Replacing the long-range repulsion in dodecahexaene by a short-range lower bound

The molecule is C₁₂H₁₄, with the SMILES C=CC=CC=CC=CC=CC=C. Its 12 carbons, numbered in that order, have one π orbital each, and the 11 bonds are 1–2–…–12. The Hamiltonian is H = −Σ tᵢⱼhᵢⱼ + U Σ nᵢ↑nᵢ↓ + Σ Vᵢⱼ(nᵢ − 1)(nⱼ − 1), where hᵢⱼ = Σσ (c†ᵢσ cⱼσ + h.c.) hops along a bond. The hopping tᵢⱼ is 2.2 eV on 2–3, 4–5, 6–7, 8–9 and 10–11, and 2.6 eV on the other bonds, with U = 11.13 eV. The geometry is idealized as flat, with bonds of 1.4 Å and 120° angles; 1–2–3–4, 2–3–4–5, 3–4–5–6, 4–5–6–7, 5–6–7–8, 6–7–8–9, 7–8–9–10, 8–9–10–11 and 9–10–11–12 are trans. The last sum has each pair of atoms once. At r Å apart, Vᵢⱼ is the Mataga–Nishimoto form U/(1 + Ur/14.4) rounded to 0.01 eV, which at the shortest distances gives 5.35 eV at 1.40 Å, 3.87 eV at 2.425 Å and 2.88 eV at 3.70 Å.

E₀ is the lowest energy of this finite Pariser–Parr–Pople model with 12 π electrons. How much of the repulsion can a short-range model keep, while staying below it as an operator?

Bounds are rounded outwards (lower ones down, upper ones up), and the uniform repulsion W is rounded down. Errors come from the printed numbers.

Up to one-body terms the repulsion is ½Σᵢⱼ Vᵢⱼnᵢnⱼ, with Vᵢᵢ = U. Its rows for inequivalent atoms are:
atom 1: 11.13, 5.35, 3.87, 2.88, 2.34, 1.95, 1.68, 1.47, 1.31, 1.18, 1.07, 0.98
atom 2: 5.35, 11.13, 5.35, 3.87, 2.88, 2.34, 1.95, 1.68, 1.47, 1.31, 1.18, 1.07
atom 3: 3.87, 5.35, 11.13, 5.35, 3.87, 2.88, 2.34, 1.95, 1.68, 1.47, 1.31, 1.18
atom 4: 2.88, 3.87, 5.35, 11.13, 5.35, 3.87, 2.88, 2.34, 1.95, 1.68, 1.47, 1.31
atom 5: 2.34, 2.88, 3.87, 5.35, 11.13, 5.35, 3.87, 2.88, 2.34, 1.95, 1.68, 1.47
atom 6: 1.95, 2.34, 2.88, 3.87, 5.35, 11.13, 5.35, 3.87, 2.88, 2.34, 1.95, 1.68

Put xᵢ = nᵢ − 1, so that Σxᵢ = 0; all eigenvalues below are on such neutral vectors. If V − W is positive semidefinite on them, dropping ½x·(V − W)x can only lower the energy. This is Onsager's argument, and it leaves the repulsion W and a one-body potential. The simpler model's ground state, tried in the full H, also gives an upper bound. A uniform on-site W can be as large as V's least eigenvalue, 4.979 eV, whose charge pattern is (0.02, −0.08, 0.17, −0.29, 0.40, −0.47, 0.47, −0.40, 0.29, −0.17, 0.08, −0.02). With W = 4.97 eV, the dropped term's mean in H's numerical ground state is spread over V's eigenvectors as follows.

eigenvalue v | ⟨x²⟩ along it | ½(v − 4.97)⟨x²⟩
4.979 | 0.5515 | 0.002
4.981 | 0.5226 | 0.003
5.050 | 0.4896 | 0.020
5.228 | 0.4416 | 0.057
5.542 | 0.3983 | 0.114
6.089 | 0.4546 | 0.254
6.889 | 0.2297 | 0.220
8.236 | 0.1745 | 0.285
10.176 | 0.1135 | 0.295
14.064 | 0.0615 | 0.280
20.334 | 0.0218 | 0.167

A small semidefinite program then chooses, for each of three ranges, a W that is positive semidefinite on neutral vectors and makes that mean nearly least, and V − W ⪰ 0 is checked exactly after rounding. The table has one entry of each symmetry class where some W isn't 0.

atom or pair | V | W on-site | W up to one bond | W up to two bonds
1 | 11.13 | 6.88 | 7.33 | 9.14
2 | 11.13 | 4.10 | 5.82 | 8.54
3 | 11.13 | 5.44 | 5.54 | 7.66
4 | 11.13 | 4.74 | 6.06 | 6.31
5 | 11.13 | 5.08 | 5.24 | 7.02
6 | 11.13 | 4.93 | 5.64 | 7.59
1–2 | 5.35 | 0 | 0.97 | 3.16
2–3 | 5.35 | 0 | 0.39 | 2.41
3–4 | 5.35 | 0 | 0.48 | 1.29
4–5 | 5.35 | 0 | 0.62 | 1.22
5–6 | 5.35 | 0 | 0.07 | 1.71
6–7 | 5.35 | 0 | 0.72 | 2.01
1–3 | 3.87 | 0 | 0 | 1.41
2–4 | 3.87 | 0 | 0 | 0.45
3–5 | 3.87 | 0 | 0 | 0.40
4–6 | 3.87 | 0 | 0 | 0.36
5–7 | 3.87 | 0 | 0 | 0.69

Each interacting model's energy is certified by Barta's inequality in Lieb's cone of spin-reflection-positive states, in about 13 s. The best determinant found, which breaks spin symmetry with |n↑ − n↓| up to 0.61, gives −18.737 eV, which is 2.990 eV above the last row's upper bound. Errors are measured from that bound, as shares of this correlation energy.

W | largest eigenvalue of V − W | dropped term's mean in H's state | Σ⟨nᵢ↑nᵢ↓⟩ in the simpler model | E₀ ≥ | E₀ ≤ | lower bound's error
none (Hartree) | 20.33 | 10.294 | 3.00 | −35.982 | −17.556 | 477%
uniform on-site | 15.36 | 1.697 | 1.97 | −23.648 | −21.434 | 64%
on-site | 15.19 | 1.378 | 1.92 | −23.296 | −21.473 | 52%
up to one bond | 13.33 | 0.923 | 1.86 | −22.758 | −21.587 | 34%
up to two bonds | 8.33 | 0.314 | 1.77 | −22.056 | −21.711 | 11%
all of V | 0.00 | 0.000 | 1.73 | −21.728 | −21.727 | –

Cutting V off in the fluctuations x, while keeping the one-body potential, isn't safe. Taking U alone or U and the bonds' Vᵢⱼ as W leaves least eigenvalues of −6.15 and −7.47 eV in V − W, and gives energies of about −14.874 and −21.942 eV, the first of which is above E₀.